The mean radius and inner probability of a valence electron in Hellmann's pseudopotential, for l = 0

One particle moves in the 3D continuum with H = −½∇² + V, where V = −1/r + exp(−r)/r. Its lowest state with angular momentum l = 0 is ψ, with energy E₀. Enclose the mean radius ⟨r⟩ and the inner probability P that r < 4, using trial functions that are exp(−κr) times a polynomial of n terms. Bounds are rounded outwards. Widths are taken from the printed bounds; other table entries, intermediate steps and diagnostics use unrounded values.

The bound τ is rounded up, except where it multiplies another number. The table's energies E are rounded up too.

The core term is positive, so V ≥ −1/r, and the second l = 0 level is at least that Coulomb problem's, β = −1/8.

Take the radial trial function φ = (1 + r)g, with g = exp(−4r/5). Averages over the density g²r² are [rᵏ exp(−μr)] = (256/125)(k + 2)!/(8/5 + μ)^(k + 3). Hφ = hg, with h = −6/(5r) + 7/25 − 8r/25 + (1/r + 1) exp(−r). The squared norm is 1 + 15/4 + 75/16 = 151/16, while [(1 + r)h] = −24/25 − 23/25 − 3/40 − 3/2 + 256/845 + 1024/2197 + 7680/28561 ≈ −2.41705 and [h²] ≈ 0.630086. So E ≈ −0.25611, which before rounding leaves the variance σ² ≈ 0.0011709. By Temple and Eckart, φ's angle to ψ has tan θ ≤ τ = σ/(β − E) = 0.034219/0.13111 ≈ 0.2610.

A small angle alone does not bound an unbounded A. But expanding ⟨ψ|A|φ⟩ about either state shows that their means differ by at most τ(Δ + Δ_ψ), where Δ and Δ_ψ are the standard deviations of A in φ and ψ. For A = r, φ has ⟨A⟩ = 3315/1208 ≈ 2.744 and ⟨A²⟩ = 45525/4832, so Δ = 1.375. The gap limits ψ's spread: Aψ's excited part has the energy ½⟨A′²⟩, so Δ_ψ² ≤ ⟨A′²⟩/(2(β − E)) ≤ 1.953². So ⟨A⟩ ≤ 2.744 + 0.2610×(1.375 + 1.953) ≈ 3.613. From below, A ≥ 0 is enough (Weinhold): ⟨A⟩ ≥ ⟨ψ|A|φ⟩²/2.744 ≥ (2.744 − 0.2610×1.375)²/(2.744(1 + τ²)) ≈ 1.941.

In φ, P = 1 − (15351/151) exp(−32/5) ≈ 0.8311 = sin²(1.147). A projector's angle changes by at most θ ≤ 0.2553, so P lies in [0.605, 0.972].

Each row takes the round κ with the least τ, in a range set by a numerical estimate of ⟨r⟩, with round coefficients up to n = 2 and Ritz vectors beyond, all evaluated in exact rationals. The times leave out the search:
n | κ | ms | E | σ | τ | ⟨r⟩ in φ | in ψ | P in φ | in ψ
1 | 3/8 | 0.4 | −0.235809 | 0.0922 | 0.833 | 4.000 | [0.63, 7.70] | 0.5768 | [0.02, 1.00]
2 | 4/5 | 0.7 | −0.256111 | 0.0342 | 0.261 | 2.744 | [1.94, 3.62] | 0.8311 | [0.605, 0.972]
3 | 3/4 | 2 | −0.256223 | 0.00668 | 0.0510 | 2.750 | [2.60, 2.92] | 0.8279 | [0.787, 0.865]
4 | 5/8 | 3 | −0.256219 | 0.00424 | 0.0324 | 2.752 | [2.65, 2.87] | 0.8282 | [0.803, 0.852]
6 | 1 | 4 | −0.256231 | 0.00128 | 0.00975 | 2.752 | [2.724, 2.785] | 0.8276 | [0.820, 0.835]
8 | 1 | 7 | −0.256231 | 3.66×10⁻⁵ | 0.000279 | 2.7519 | [2.7511, 2.7529] | 0.82760 | [0.82738, 0.82781]
12 | 6/5 | 16 | −0.256231 | 7.92×10⁻⁶ | 6.04×10⁻⁵ | 2.75190 | [2.75172, 2.75211] | 0.827596 | [0.827550, 0.827642]

The last intervals are 0.014% and 0.011% of their middles wide. Finite differences (uncertified) give ⟨r⟩ = 2.752 and P = 0.8276, and the rest of the spectrum from −0.09, so β keeps 79% of the gap. The worked φ's true tan θ is 0.011, against 0.27. For ⟨r⟩, the true Δ_ψ is 1.40, against the last row's bound of 1.96.